Order of two Bloch levels at H in a body-centred cubic lattice with space group Ia3̄

A particle in the infinite continuum has H = −∇² + V, with

V = 3 C₁
C₁ = cos 3x sin y sin 2z + cyclic

Lengths are in units of a/2π and energies of (2πħ/a)²/2m, for a cube of side a. Reciprocal vectors G = (h, j, l) have integer entries with h + j + l even, and |G|² = h² + j² + l².

At Bloch vector k = (1, 0, 0), sector A is odd under (x, y, z) → (−x, y, z + π), (x + π, −y, z) and (−x, −y, −z). Sector B is even under (x + π, −y, z) and (−x + π, y, −z), and odd under (−x, y, z + π). Bound their lowest levels, E_A and E_B, and Δ = E_B − E_A. “+ cyclic” adds the two images, under x → y → z → x, of all the terms before it in its sum.

Bounds are rounded outwards (lower ones down, upper ones up), and each term in a sum's upper bound is rounded up. Percentages, and bounds on Δ for this V, come from the printed numbers.

Term by term V ≥ −(3×3) = −9, and subdividing the cell proves V ≥ v = −6.83.

Sector A has symmetrized waves of kinetic energy 1, 3, 5, …, of which seven are needed.

function | kinetic energy t | mean square
f₁ = sin x | 1 | 1/2
f₂ = sin 2x sin y sin 2z | 9 | 1/8
f₃ = cos x cos 3y sin z | 11 | 1/8
f₄ = sin 2y cos 3z | 13 | 1/4
f₅ = cos 2x sin 2y cos 3z | 17 | 1/8
f₆ = cos 3x cos 3y sin z | 19 | 1/8
f₇ = sin 4x sin y sin 2z | 21 | 1/8

C₁f₁ = −(1/2) f₂ + (1/2) f₃ + (1/2) f₄ − (1/2) f₅ − (1/2) f₆ + (1/2) f₇
Vf₁ = −1.5 f₂ + 1.5 f₃ + 1.5 f₄ − 1.5 f₅ − 1.5 f₆ + 1.5 f₇

So f₁ has energy θ = 1, and squared couplings (after normalization) w₂ = 1.5²/4 = 0.5625, w₃ = 1.5²/4 = 0.5625, w₄ = 1.5²/2 = 1.125, w₅ = 1.5²/4 = 0.5625, w₆ = 1.5²/4 = 0.5625 and w₇ = 1.5²/4 = 0.5625. W = V − v is nonnegative with mean 6.83 in f₁, so Cauchy–Schwarz gives W ≥ |Wf₁⟩⟨Wf₁|/⟨f₁, Wf₁⟩ (Aronszajn). This rank-one term lifts the lowest level of −∇² + v from −5.83 to at least E, for any E between that and the next level, −3.83, at which Σ w/(t + v − E) ≤ 6.83²/(E + 5.83) − 6.83. At E = −3.84 the left side is 0.5625/6.01 + 0.5625/8.01 + 1.125/10.01 + 0.5625/14.01 + 0.5625/16.01 + 0.5625/18.01 ≤ 0.094 + 0.071 + 0.113 + 0.041 + 0.036 + 0.032 = 0.387 and the right is at least 16.611, so E_A ≥ −3.84. V averages 0 in f₄, so f₁ + u f₄ has energy (1 + 1.5 u + 6.5 u²)/(1 + 0.5 u²), and u = −0.12 gives E_A ≤ 0.91.

Sector B starts at t = 1, 3, 5, …, of which six are needed.

function | t | mean square
g₁ = cos z | 1 | 1/2
g₂ = sin x sin 2y cos 2z | 9 | 1/8
g₃ = cos 3x sin y sin z | 11 | 1/8
g₄ = sin 2x cos 3y sin 2z | 17 | 1/8
g₅ = cos 3x sin y sin 3z | 19 | 1/8
g₆ = sin x sin 2y cos 4z | 21 | 1/8

C₁g₁ = (1/2) g₂ + (1/2) g₃ + (1/2) g₄ + (1/2) g₅ + (1/2) g₆
Vg₁ = 1.5 g₂ + 1.5 g₃ + 1.5 g₄ + 1.5 g₅ + 1.5 g₆

Here θ = 1, and w₂ = 1.5²/4 = 0.5625, w₃ = 1.5²/4 = 0.5625, w₄ = 1.5²/4 = 0.5625, w₅ = 1.5²/4 = 0.5625 and w₆ = 1.5²/4 = 0.5625. Now W has mean 6.83, and E = −3.84 lies between −5.83 and −3.83. The sum is 0.5625/6.01 + 0.5625/8.01 + 0.5625/14.01 + 0.5625/16.01 + 0.5625/18.01 ≤ 0.094 + 0.071 + 0.041 + 0.036 + 0.032 = 0.274, against 6.83²/1.99 − 6.83 ≥ 16.611, so E_B ≥ −3.84. V averages 0 in g₂, so g₁ + u g₂ has energy (1 + 0.75 u + 2.25 u²)/(1 + 0.25 u²), and u = −0.19 gives E_B ≤ 0.94.

So far −4.75 ≤ Δ ≤ 4.78, which leaves the order open. Now let P project on a sector's n functions of least kinetic energy, listed above or not. Ritz's upper bound ignores the rest. Schur's lower bound keeps the couplings to them, but lowers V to −6.83 among them. Aronszajn's lowers W = V + 6.83 ≥ 0 to WP(PWP)⁻¹PW, and also bounds the second level, which Temple's inequality needs.

sector | n | Ritz (upper) | Schur | Aronszajn | Temple | (upper − best lower)/splitting | time
A | 1 | 1.00 | −3.84 | −3.84 | no bound | 4340% | 5 ms
A | 5 | 1.00 | 0.19 | 0.28 | −3.97 | 646% | 4 ms
A | 12 | 0.87 | 0.48 | 0.51 | −0.97 | 323% | 7 ms
A | 30 | 0.6555 | 0.6495 | 0.6498 | 0.5783 | 5.1% | 11 ms
A | 74 | 0.6517 | 0.6504 | 0.6504 | 0.6279 | 1.2% | 26 ms
A | 165 | 0.6506266 | 0.6506236 | 0.6506236 | 0.6505126 | 0.0027% | 89 ms
A | 278 | 0.65062396 | 0.65062379 | 0.65062379 | 0.65061544 | 0.00015% | 0.3 s
B | 1 | 1.00 | −3.84 | −3.84 | no bound | 4340% | 4 ms
B | 5 | 1.00 | 0.34 | 0.41 | −3.58 | 529% | 5 ms
B | 12 | 0.87 | 0.70 | 0.71 | −0.41 | 143% | 7 ms
B | 30 | 0.7652 | 0.7614 | 0.7616 | 0.7089 | 3.2% | 11 ms
B | 74 | 0.76256 | 0.76209 | 0.76210 | 0.75071 | 0.41% | 26 ms
B | 165 | 0.7621571 | 0.7621547 | 0.7621548 | 0.7620565 | 0.0021% | 88 ms

Hence 0.11153084 ≤ Δ ≤ 0.11153331, and A is lower. Among all the levels at this k (uncertified), E_A is shared by bands 1 to 3 and E_B is shared by bands 4 to 6.

First-order perturbation theory gives Δ = 0, missing the splitting. Second order gives 1 − 0.5625/8 − 0.5625/10 − 1.125/12 − 0.5625/16 − 0.5625/18 − 0.5625/20 ≈ 0.685 for A, which is provably too high, by about 31% of |Δ|. For B it gives 1 − 0.5625/8 − 0.5625/10 − 0.5625/16 − 0.5625/18 − 0.5625/20 ≈ 0.779, which is provably too high, by about 15% of |Δ|.

With λV in place of V, the two unrounded second-order sums predict Δ ≈ 0.09375 λ².

λ | predicted | certified Δ
−1 | 0.0938 | [0.0752, 0.0753]
0.25 | 0.00586 | [0.00615, 0.00616]
0.5 | 0.0234 | [0.0257, 0.0258]
1 | 0.0938 | [0.111, 0.112]
2 | 0.375 | [0.363, 0.364]
4 | 1.50 | [0.138, 0.142]